Lehmann's bounds on two ¹A′ levels of BeH₂⁴⁺ (isosceles triangle with apex angle 90°, R = 2 bohr)

Two electrons move in the continuum around fixed nuclei: Be and H(2) are each a distance R from H(1), at an angle of 90°, where R = 2. In atomic units Ĥ = h₁ + h₂ + 1/r₁₂, with h = −∇²/2 − 4/r_Be − 1/r_H(1) − 1/r_H(2). Energies omit the nuclear repulsion, 1/2 + 4/2 + 4/2.828 ≈ 3.914. The point group is Cs, with Be at (0.75, 0, 0), H(1) at (−1.04, −0.89, 0) and H(2) at (−1.94, 0.89, 0). In the sector ¹A′ (totally symmetric), the levels are E₀ ≤ E₁ ≤ …, with each multiplet counted once. Enclose the lowest few together.

Energy bounds are rounded outwards (lower ones and ρ down, upper ones up), and certified gaps are rounded up. The height above E₀ and its percentage come from the printed bounds.

The states of h below −0.85 are counted by the eigenvalues above 1 of its Birman–Schwinger kernel. Expanding that in 1950 Sturmians, with a bound on the rest, shows that eigenvalue number 30 is at most 0.99, so there are only 29: 19×a′ + 10×a″. Gaussian orbitals |i⟩ approximate those, and 11×a′ + 4×a″ more allow for correlation. Bounds on their residuals prove h ≥ Σ eᵢ|i⟩⟨i| − 0.85(1 − P), where P projects on all 44. These are the main ones used below, with their radius about the centre of charge, their mean inverse distance from each kind of centre (which shows where they sit) and their e:

orbital | √⟨r²⟩ | ⟨1/r_Be⟩ | ⟨1/r_H(1)⟩ | ⟨1/r_H(2)⟩ | e
1a′ | 0.856 | 4.02 | 0.50 | 0.35 | −8.888
2a′ | 1.28 | 0.86 | 0.97 | 0.52 | −3.283
3a′ | 1.47 | 0.98 | 0.51 | 0.41 | −2.853
4a′ | 1.9 | 1.04 | 0.37 | 0.29 | −2.653
5a′ | 2.0 | 0.63 | 0.68 | 0.92 | −2.283
6a′ | 2.0 | 0.56 | 0.90 | 0.66 | −2.084
7a′ | 2.6 | 0.49 | 0.49 | 0.36 | −1.638

Without repulsion a configuration has its bare energy, the sum of its e. A state with an electron outside P is only known to lie above −8.888 − 0.85 = −9.738, a ceiling on every bound from these orbitals. Bazley's projection restores part of the repulsion: by Cauchy–Schwarz, 1/r₁₂ is at least the operator that is (Q r₁₂ Q)⁻¹ on a set Q of configurations and 0 elsewhere, so that replacement lowers every level.

Alone in Q, a configuration is lifted by 1/⟨r₁₂⟩, which is less than its true ⟨1/r₁₂⟩, while the others stay at their bare energies. The lowest few are:

sector | configuration | bare | ⟨r₁₂⟩ | bare + 1/⟨r₁₂⟩ | ⟨1/r₁₂⟩
¹A′ | (1a′)² | −8.888 − 8.888 = −17.776 | 0.5450 | −15.94 | 2.51
¹A′ | 1a′ 2a′ | −8.888 − 3.283 = −12.171 | 1.567 | −11.53 | 0.858
¹A′ | 1a′ 3a′ | −8.888 − 2.853 = −11.741 | 1.312 | −10.98 | 1.02
¹A′ | 1a′ 4a′ | −8.888 − 2.653 = −11.541 | 1.383 | −10.82 | 1.01
¹A′ | 1a′ 5a′ | −8.888 − 2.283 = −11.171 | 2.346 | −10.74 | 0.630
¹A′ | 1a′ 6a′ | −8.888 − 2.084 = −10.972 | 2.283 | −10.53 | 0.572
¹A′ | 1a′ 7a′ | −8.888 − 1.638 = −10.526 | 2.533 | −10.13 | 0.486

That projection supplies a ρ ≤ Eₙ. Take the lowest n Ritz functions ψ of K correlated Gaussians, with upper bounds λ and residuals r = (Ĥ − λ)ψ. If their matrix of (Ĥ − x)(Ĥ − ρ) has k negative eigenvalues, then at least k levels lie between x and ρ, so Eₙ₋ₖ > x. That is Lehmann's bound. Even with half its kinetic energy, h is certified to stay above −18.5. So with T the electrons' kinetic energy and any s > 0, Ĥ + c ≥ (T + s)/2 for c = 37 + s/2. Dividing the product by Ĥ + c gives a weighted bound, in which (ρ + c)μ takes the place of ‖r‖² when x is near λ, for a certified μ ≥ 2⟨r|(T + s)⁻¹|r⟩. For comparison, "one by one" estimates the gap from applying that to single functions from the top down, each taking as its ρ the better of the result for the level above and Bazley's bound on it.

¹A′ has 30·31/2 (a′⊗a′) + 14·15/2 (a″⊗a″) = 570 configurations. With Q made from the lowest orbitals:

orbitals | size of Q | E₀ ≥ | E₁ ≥ | E₂ ≥
1 | 1 | −15.942 | −12.171 | −11.741
2 | 3 | −15.925 | −11.741 | −11.541
3 | 6 | −15.923 | −11.541 | −11.522
4 | 7 | −15.921 | −11.541 | −11.521
6 | 16 | −15.881 | −11.498 | −10.983
9 | 31 | −15.876 | −11.491 | −10.981
13 | 55 | −15.874 | −11.488 | −10.964
29 | 245 | −15.859 | −11.481 | −10.957
36 | 391 | −15.807 | −11.468 | −10.942
44 | 570 | −15.582 | −11.446 | −10.918

Take n = 2, ρ = −10.918, s = 10 and c = 42. In brackets is each Ritz value's gap to its weighted lower bound, with both rounded outwards:

K | λ₀ | λ₁ | seconds
8 | −15.332 (6.247) | −11.256 (4.632) | 0.5
16 | −15.356 (0.166) | −11.356 (2.946) | 0.9
32 | −15.364 (0.027) | −11.388 (0.910) | 1.8
64 | −15.3658 (0.0066) | −11.395 (0.094) | 4.5
128 | −15.36613 (0.00045) | −11.396 (0.014) | 13
256 | −15.366154 (0.000087) | −11.3961 (0.0021) | 46

At K = 256, the certified gaps compare with the estimates from the matrix's diagonal alone:

level | ‖r‖²/(ρ − λ) | unweighted gap | μ(ρ + c)/(ρ − λ) | weighted gap | one by one
E₀ | 1.57/4.448154 ≈ 0.35 | 0.37 | 1.22×10⁻⁵·31.082/4.448154 ≈ 8.5×10⁻⁵ | 0.000087 | 9.4×10⁻⁵
E₁ | 1.57/0.4781 ≈ 3.3 | 3.3 | 3.04×10⁻⁵·31.082/0.4781 ≈ 0.0020 | 0.0021 | 0.0020

level | leading configurations (uncertified) | best enclosure | height above E₀
E₀ | (1a′)² 98% | [−15.366241, −15.366154] | —
E₁ | 1a′ 2a′ 90%, 1a′ 5a′ 7% | [−11.3982, −11.3961] | [3.967954, 3.970141] (±0.028%)